Rydberg blockade on a 20-site patch of the maple-leaf lattice, at detuning Δ = 1

20 atoms sit on a triangular grid of spacing 1 (dots are empty):
 .   .   1   2   3   .   .
   .   4   5   6   7   .
 8   9  10   .  11  12  13
   .  14  15  16  17   .
 .   .  18  19  20   .   .
A radius of 1.9 blockades 66 pairs. No such pair may be doubly excited. In units of half the Rabi frequency, H = −Σ σˣᵢ − Δk on the allowed configurations, where k counts excited atoms and Δ = 1. Bound the lowest energy E₀.

Bounds, including those on Hψ/ψ, ⟨k⟩ and the cliques' levels, are rounded outwards (lower ones down, upper ones up). Widths come from the printed bounds.

Keeping the blockade only inside the cliques {1,2,4,5}, {3,6,7,11}, {8,9}, {10,14,15,18}, {12,13}, {16,17,19,20} enlarges the space, which can only lower the energy. Each clique is then a superatom whose drive grows as √size, with lowest level −(1 + √(1 + 4×4))/2 > −2.562 and −(1 + √(1 + 4×2))/2 = −2, so E₀ ≥ −4×2.562 − 2×2 = −14.248.

Off-diagonal elements are ≤ 0, so E₀ ≥ min Hψ/ψ for any ψ > 0 (Barta). The N(k) configurations with k excitations leave at most F(k) atoms free to be excited. Take ψ = 0.72ᵏ. Then Hψ/ψ (last column) is lowest for an excited set that leaves the most free:
k | N | such a set | its free atoms | F | −k/0.72 − k − 0.72F ≥
0 | 1 | {} | {1…20} | 20 | −14.4
1 | 20 | {8} | {1,2,3,5,6,7,10,11,12,13,15…20} | 16 | −13.91
2 | 124 | {8,13} | {1,2,3,5,6,10,11,15,16,18,19,20} | 12 | −13.42
3 | 284 | {1,3,8} | {12,13,15…20} | 8 | −12.93
4 | 239 | {1,3,8,13} | {15,16,18,19,20} | 5 | −13.16
5 | 68 | {1,3,8,18,20} | {12,13} | 2 | −13.39
6 | 5 | {1,3,8,12,18,20} | {} | 0 | −14.34
So this ψ gives E₀ ≥ −14.40. From above, ψ = 0.7ᵏ weights the rows by N×0.49ᵏ ≈ 1, 9.80, 29.8, 33.4, 13.8, 1.92, 0.0692. The unrounded weights give ⟨k⟩ ≥ 2.615, so E₀ ≤ −(1 + 2/0.7)⟨k⟩ ≤ −10.08.

Now let ψ be any function of k. Barta gives E₀ ≥ −13.24 if every ratio r(k) = ψ(k+1)/ψ(k) has F(k)r(k) ≤ 13.24 − k − k/r(k−1). Rounding each down:
  r(0) = 13.24/20 → 0.662
  r(1) = (13.24 − 1 − 1/0.662)/16 → 0.67058
  r(2) = (13.24 − 2 − 2/0.67058)/12 → 0.68812
  r(3) = (13.24 − 3 − 3/0.68812)/8 → 0.73503
  r(4) = (13.24 − 4 − 4/0.73503)/5 → 0.7596
  r(5) = (13.24 − 5 − 5/0.7596)/2 → 0.82879
and finally 13.24 − 6 − 6/0.82879 ≈ 0.00053 ≥ 0. This is a tridiagonal eigenproblem with squared off-diagonals (k+1)F(k) = 20, 32, 36, 32, 25, 12. Rayleigh's upper bound replaces F(k) by its mean (k+1)N(k+1)/N(k), giving 20, 2²×124/20 ≈ 24.8, 3²×284/124 ≈ 20.6, 4²×239/284 ≈ 13.5, 5²×68/239 ≈ 7.11, 6²×5/68 ≈ 2.65.

Or each excited atom brings its own factor:
atoms | neighbours | factor | true occupation ≈
8, 13 | 8: {4,9,14} | 0.82 | 0.37
1, 3, 18, 20 | 1: {2,4,5,6,10} | 0.82 | 0.49
2, 19 | 2: {1,3…7} | 0.82 | 0.05
9, 12 | 9: {4,5,8,10,14,15} | 0.82 | 0.21
4, 7, 14, 17 | 4: {1,2,5,8,9,10,14} | 0.43 | 0.02
5, 6, 15, 16 | 5: {1,2,3,4,6,9,10,11,15} | 0.43 | 0.02
10, 11 | 10: {1,4,5,6,9,14,15,16,18} | 0.82 | 0.04
Of the 741 configurations, none is worse than the first of these three:
  {2,8,10,11,13,19} excited, none free: −6 − 6/0.82 ≥ −13.318
  {1,3,9,12,18,20} excited, none free: −6 − 6/0.82 ≥ −13.318
  {1,3,8,12,18,20} excited, none free: −6 − 6/0.82 ≥ −13.318
So E₀ ≥ −13.318, against −14.40 with one factor.

Barta's and Rayleigh's bounds, each optimized separately, with parameters counted after symmetry and widths relative to the 4.9789 that driving provably gains below −6:
  ψ(k), from the two tridiagonal eigenvalues (6 parameters): [−13.2400, −10.2052], 61%
  a factor per excited atom (7 parameters): [−13.3015, −10.9198], 48%
  × a function of k (12 parameters): [−12.1332, −10.9359], 24%
  × a factor per free atom (18 parameters): [−11.3258, −10.9710], 7.1%
  × pair factors at distance 2 in the blockade graph (41 parameters, 0.1 s): [−11.0921, −10.9770], 2.3%
  eigenvector (all 741 configurations): [−10.9790, −10.9789]

Eigenvectors also give E₀ ≥ −10.1666 at Δ = 0.75 and −11.8998 at 1.25. By concavity in Δ, the ground state's ⟨k⟩ lies between 4(10.9789 − 10.1666) = 3.2492 and 4(11.8998 − 10.9789) = 3.6836.